Frustrating spins 1/2 and 1 on a butterfly with four outer sites

Sites 1, 2 have spin s = 1; sites 3…8 have spin s = 1/2. H = Σ J Sᵢ·Sⱼ over 13 bonds:
J = 3 on 1–5, 2–7
J = 1 on 1–4, 2–4, 3–5, 3–7, 4–6, 4–8
J = x on 1–2, 1–3, 1–6, 2–3, 2–8
As x rises from 0, bound the first point x* at which the ground state's total spin changes.

Bounds are rounded outwards (lower ones down, upper ones up), and the intercepts and slopes of the states' lines are rounded up. Percentages come from the printed bounds.

Write H = A + xB. For x ≤ 0, Lieb–Mattis applies to the sublattices {1,2,3,6,8} and {4,5,7}, of spins 2×1 + 3×1/2 = 7/2 and 3×1/2 = 3/2, so S = 2. Let E be the lowest energy with S = 2, and F that of the other 5 sectors. Certified diagonalization (<0.1 s) gives, at x = 0:
S | multiplets | energy ≥ | slope ⟨B⟩ ≤
0 | 19 | −7.269 | −0.009
1 | 43 | −7.701 | 0.974
2 | 40 | −8.076 | 2.176
3 | 22 | −5.226 | 2.027
4 | 7 | −0.241 | 2.811
5 | 1 | 4.999 | 3.001

Split B into solvable pieces, with S(…) summing spins:
  0.5 S(1,2,3)² ≥ 0.5×(1/2)×(3/2) = 0.375
  S₁·S₆ ≥ −(1/2)×(1 + 1) = −1; likewise S₂·S₈
Subtract the squares' s(s+1) terms, 1×2 + 0.5×0.75 = 2.375. So B ≥ 0.375 − 2×1 − 2.375 = −4. By Weyl, F ≥ −7.701 − 4x while E's state at x = 0 gives E ≤ −8.075 + 2.176x, so x* ≥ 0.374/6.176 ≥ 0.0605.

E and F are concave, so they lie above their chords and below their states' lines ⟨A⟩ + x⟨B⟩. The spin holds while one of E's lines is under F's chords, and has changed once one of F's lines is under E's chords. A coarse scan first finds the spin changed at x = 0.5, so start there.
x = 0.5: E ≥ −7.124 with line −7.899 + 1.553x, and F ≥ −7.966 (S = 0) with line −7.014 − 1.901x.
  −8.075 + 2.176x minus F's chord is −0.374 at 0 and 0.979 at 0.5, so x* ≥ 0.5×0.374/1.353 ≥ 0.13.
  −7.014 − 1.901x minus E's chord is 1.062 at 0 and −0.8405 at 0.5, so x* ≤ 0.5×1.062/1.9025 ≤ 0.28.
x = 0.2: E ≥ −7.659 with line −8.055 + 1.984x, and F ≥ −7.54 (S = 1) with line −7.64 + 0.509x.
  [0, 0.2] is safe: at worst, at 0.2, −7.658 < −7.540.
  −8.055 + 1.984x minus F's chord is −0.1182 at 0.2 and 0.903 at 0.5, so x* ≥ 0.2 + 0.3×0.1182/1.0212 ≥ 0.234.
  −7.014 − 1.901x minus E's chord is 0.2648 at 0.2 and −0.8405 at 0.5, so x* ≤ 0.2 + 0.3×0.2648/1.1053 ≤ 0.272.
x = 0.3: E ≥ −7.467 with line −8.025 + 1.863x, and F ≥ −7.606 (S = 1) with line −7.246 − 1.198x.
  −8.055 + 1.984x minus F's chord is −0.1182 at 0.2 and 0.1462 at 0.3, so x* ≥ 0.2 + 0.1×0.1182/0.2644 ≥ 0.244.
  −7.246 − 1.198x minus E's chord is 0.1734 at 0.2 and −0.1384 at 0.3, so x* ≤ 0.2 + 0.1×0.1734/0.3118 ≤ 0.256.
x = 0.25: E ≥ −7.5611 with line −8.0423 + 1.9251x, and F ≥ −7.549 (S = 1) with line −7.2839 − 1.0603x.
  [0.2, 0.25] is safe: at worst, at 0.25, −7.561 < −7.549.
  −8.0423 + 1.9251x minus F's chord is −0.012025 at 0.25 and 0.14123 at 0.3, so x* ≥ 0.25 + 0.05×0.012025/0.153255 ≥ 0.2539.
  −7.2839 − 1.0603x minus E's chord is 0.012125 at 0.25 and −0.13499 at 0.3, so x* ≤ 0.25 + 0.05×0.012125/0.147115 ≤ 0.2542.

So 0.2539 ≤ x* ≤ 0.2542. The width is 0.12% of the lower end, and Weyl's bound reached 24% of that end. To first order in x, S = 1 would cross at (−7.701 + 8.076)/(2.176 − 0.974) ≈ 0.312. Classical spins start to cant near 0.212. Further diagonalization finds a ground state with S = 1 at x = 0.255; S = 0 at x = 0.5, 1 and 1.5; S = 1 at x = 2, 3, 5 and 10.